An electron and a repulsive charge in a quarter disc with a Robin wall: local-energy bounds

In effective atomic units, H = −½∇² + 1/r acts in the 2D continuum region r < 3, 0 < φ < π/2, with ∂ψ/∂r = −0.25ψ at r = 3 and ψ = 0 on the flat part of the boundary. Bound E, the lowest level with the angular factor sin 2φ, from both sides. Levels are counted within that sector.

Bounds, including intermediate ones, are rounded outwards (lower ones down, upper ones up). Gaps and shortfalls come from the printed numbers.

Since 1/r ≥ 1/3, and the lowest level without it is at least 0.6497, E ≥ 0.9830.

The angular factor is an eigenfunction of the angular Laplacian with eigenvalue −4. Put r = 3x and write the radial function as r² f(x). On 0 < x < 1,
  Hf = [−x f″ − 5f′ + 6f]/(18x).
The boundary condition is f′(1) = −(11/4)f(1). If f > 0 inside, E lies between the extremes of the local energy e = Hf/f (Barta). For e to stay finite, f needs f′(0) = (6/5)f(0) (the cusp).

For f = a₀ + a₁x + a₂x² that means 6a₀ − 5a₁ = 0 and 11a₀ + 15a₁ + 19a₂ = 0, so f = 95 + 114x − 145x². Then e = (404 − 145x)/(285 + 342x − 435x²), which is least near x = 0.57 and greatest at x = 0, so 0.949 ≤ E ≤ 404/285.

Degree 6 allows:
  f = 75 + 90x − 77x² − 107x³ + 27x⁴ + 60x⁵ − 24x⁶,
  f′ = 90 − 154x − 321x² + 108x³ + 300x⁴ − 144x⁵,
  f″ = −154 − 642x + 324x² + 1200x³ − 720x⁴,
  18x·Hf = 1464x + 1785x² − 1506x³ − 2538x⁴ + 1800x⁵ − 144x⁶,
  e = (488 + 595x − 502x² − 846x³ + 600x⁴ − 48x⁵)/(450 + 540x − 462x² − 642x³ + 162x⁴ + 360x⁵ − 144x⁶).
Expand both polynomials in x^j(1 − x)^(6 − j):
j | numerator | denominator | ratio
0 | 488 | 450 | 1.0844
1 | 3523 | 3240 | 1.0873
2 | 9793 | 8988 | 1.0896
3 | 12856 | 11910 | 1.0794
4 | 8320 | 7614 | 1.0927
5 | 2509 | 2310 | 1.0861
6 | 287 | 264 | 1.0871
The denominators are positive, so f has no other zero and e is a weighted mean of the ratios. Rows 3 and 4, rounded outwards, prove 1.0794 ≤ E ≤ 1.0928. Subdivision sharpens that to 1.0844 ≤ E ≤ 1.0877, with e least at x = 0.

The next level in the sector is Δ ≈ 2.15 higher. Polynomials fitted to flatten e about a numerical solution's energy, checked exactly, give:
degree | lower | upper | gap/Δ | seconds
4 | 1.070 | 1.096 | 0.012 | 0.006
6 | 1.08685 | 1.08758 | 3.4e-4 | 0.009
8 | 1.0872108 | 1.0872204 | 4.5e-6 | 0.01
10 | 1.087215655 | 1.087215731 | 3.5e-8 | 0.01

At E ≈ 1.08722 the eigenfunction's series begins 1 + 1.2x − 1.03x² − 1.41x³ + 0.366x⁴ + 0.663x⁵, and f/75 begins 1 + 1.2x − 1.03x² − 1.43x³ + 0.36x⁴ + 0.8x⁵. The printed f of degree 6 has ⟨r⟩ ≈ 2.413, against 2.413 for the eigenfunction (both uncertified). Its bounds are 0.0015 Δ apart, while its mean energy is only 1.7e-8 Δ above E (from unrounded values). The comparison bound falls short of the best upper bound by 0.048 Δ (potential's minimum).

Local-energy bounds on the same level as the outer wall moves:
outer wall's r | lower | upper
2.1 | 1.8739 | 1.8740
2.7 | 1.2728 | 1.2729
3 | 1.0872 | 1.0873
3.9 | 0.7424 | 0.7425